Temple and Schur bounds for Ni₄Mn as a 5-site fragment of the triangular lattice

Sites 1, 3, 4, 5 are Ni²⁺ (s = 1); site 2 is Mn²⁺ (s = 5/2). H = Σ J Sᵢ·Sⱼ over 5 bonds (model values, cm⁻¹):
J = 11 on 3–4
J = 10 on 1–3, 1–4, 4–5
J = 3 on 2–5
Bound E(S), the lowest energy of total spin S, and find the ground state's spin.

Bounds are rounded outwards (lower ones down, upper ones up), and the squared elements w and the terms of Schur's sum are rounded up. Errors and differences come from the printed numbers.

With S(…) summing spins, H is H₀ = 10 S₁·S₃ + 10 S(1,3,5)·S₄ plus V = 3 S₂·S₅ + S₃·S₄. If S(1,3), S(1,3,5) and S(1,3,4,5) have spins a, b and c, H₀ has Kambe's levels ε = 5 a(a+1) − 5 b(b+1) + 5 c(c+1) − 30. Piece by piece,
  3 S₂·S₅ ≥ −3×1×(5/2 + 1) = −10.5
  S₃·S₄ ≥ −1×(1 + 1) = −2
So V ≥ −10.5 − 2 = −12.5.

By Weyl, a sector's nth level is at least its nth ε − 12.5; ρ is this bound for n = 2. Its first Kambe state has ⟨H⟩ = η ≥ E, where each bond of V adds J × projection factors × the dot product of the groups it joins. V's squared elements w to other states follow from 6j symbols, and only nonzero ones are listed. Temple gives E ≥ η − Σw/(ρ − η) if η < ρ. The Schur complement gives E ≥ L if L < ρ and Σ w/(ε − 12.5 − L) ≤ η − L.

S = 3/2, 16 multiplets: (a, b, c) = (1, 2, 1) at ε = −40, (0, 1, 1) at −30, (2, 3, 2) at −30, (1, 1, 1) at −20, …
  η = −40 + 3×(3/4)×(−7/2) + 1×(1/4)×(−3) = −48.625, and ρ = −42.5.
  To (0, 1, 1) at −30: w < 0.55556
  To (1, 1, 1) at −20: w = (7×3 + 2×1)²×5/192 < 13.777
  To (2, 2, 1) at −20: w = 3/16 = 0.1875
  To (1, 2, 2) at −20: w = 3²×189/320 < 5.3157
  To (2, 1, 1) at 0: w < 0.0069445
  To (1, 1, 2) at 0: w = 3²×7/320 < 0.19688
  Temple: E ≥ −48.625 − 20.0395845/6.125 ≥ −51.897.
  Schur: L = −49.82 works, as 0.55556/7.32 + 13.777/17.32 + 0.1875/17.32 + 5.3157/17.32 + 0.0069445/37.32 + 0.19688/37.32 ≤ 0.0759 + 0.79544 + 0.01083 + 0.30692 + 0.00019 + 0.00528 = 1.19456 ≤ 1.195.

S = 1/2, 9 multiplets: (a, b, c) = (2, 3, 2) at ε = −30, (1, 2, 2) at −20, (0, 1, 2) at −10, (1, 1, 2) at 0, …
  η = −30 + 3×(4/9)×(−7) + 1×(1/3)×(−4) = −122/3, between −40.66667 and −40.66666, and ρ = −32.5.
  To (1, 2, 2) at −20: w < 0.46667
  To (2, 2, 2) at 0: w = (7×3 + 3×1)²×7/405 < 9.9556
  To (2, 3, 3) at 0: w = 3²×5/81 < 0.55556
  To (2, 2, 3) at 30: w = 3²×1/810 < 0.011112
  Temple: E ≥ −40.66667 − 10.988942/8.16666 ≥ −42.013.
  Schur: L = −41.089 works, as 0.46667/8.589 + 9.9556/28.589 + 0.55556/28.589 + 0.011112/58.589 ≤ 0.05434 + 0.34824 + 0.01944 + 0.00019 = 0.42221 ≤ 0.42233.

S = 5/2, 19 multiplets: (a, b, c) = (0, 1, 0) at ε = −40, (1, 2, 1) at −40, (1, 1, 0) at −30, (0, 1, 1) at −30, …
  η = −40 + 0 + 0 = −40. The lowest ε is degenerate, so Weyl's E ≥ −52.5 stands.

S = 7/2, 16 multiplets: (a, b, c) = (1, 2, 1) at ε = −40, (0, 1, 1) at −30, (2, 3, 2) at −30, (1, 1, 1) at −20, …
  η = −40 + 3×(3/4)×(5/2) + 1×(1/4)×(−3) = −35.125, and ρ = −42.5.
  To (0, 1, 1) at −30: w < 0.5556
  To (1, 1, 1) at −20: w = (5×3 − 2×1)²×5/192 < 4.402
  To (2, 2, 1) at −20: w = 3/16 = 0.1875
  To (1, 2, 2) at −20: w = 3²×81/64 < 11.4
  To (2, 1, 1) at 0: w < 0.006945
  To (1, 1, 2) at 0: w = 3²×3/64 < 0.4219
  Temple fails, as η ≥ ρ.
  Schur: L = −42.595 works, as 0.5556/0.095 + 4.402/10.095 + 0.1875/10.095 + 11.4/10.095 + 0.006945/30.095 + 0.4219/30.095 ≤ 5.8485 + 0.4361 + 0.0186 + 1.1293 + 0.0003 + 0.0141 = 7.4469 ≤ 7.47.

Diagonalization certifies −49.38214 ≤ E(3/2) ≤ −49.38213. Errors from that upper end, relative to η − E ≈ −48.625 + 49.38213 = 0.75713, with Schur and Ritz keeping the lowest Kambe states exactly:
  Weyl: ≥ −52.5 (412%)
  Temple: ≥ −51.897 (332%)
  1 state: ≥ −49.82 (58%), ≤ −48.625 (100%)
  3 states: ≥ −49.778 (52%), ≤ −48.666 (95%)
  6 states: ≥ −49.400 (2.4%), ≤ −49.346 (4.8%)
  12 states: ≥ −49.38216 (<0.01%), ≤ −49.38194 (0.025%)
Second-order perturbation theory, −48.625 − 0.55556/10 − 13.777/20 − 0.1875/20 − 5.3157/20 − 0.0069445/40 − 0.19688/40 ≈ −49.650, is too low by 35% of η − E.

For other spins Weyl gives E(9/2) ≥ −42.5 from (2, 3, 2), E(11/2) ≥ −12.5 from (2, 3, 3), E(13/2) ≥ 27.5 from (2, 3, 4). That leaves S = 3/2 and 5/2 open. With every sector diagonalized, E(3/2) ≤ −49.38213 and any other spin has E ≥ −45.5722, so 3/2 is lowest, by at least 3.80993 cm⁻¹.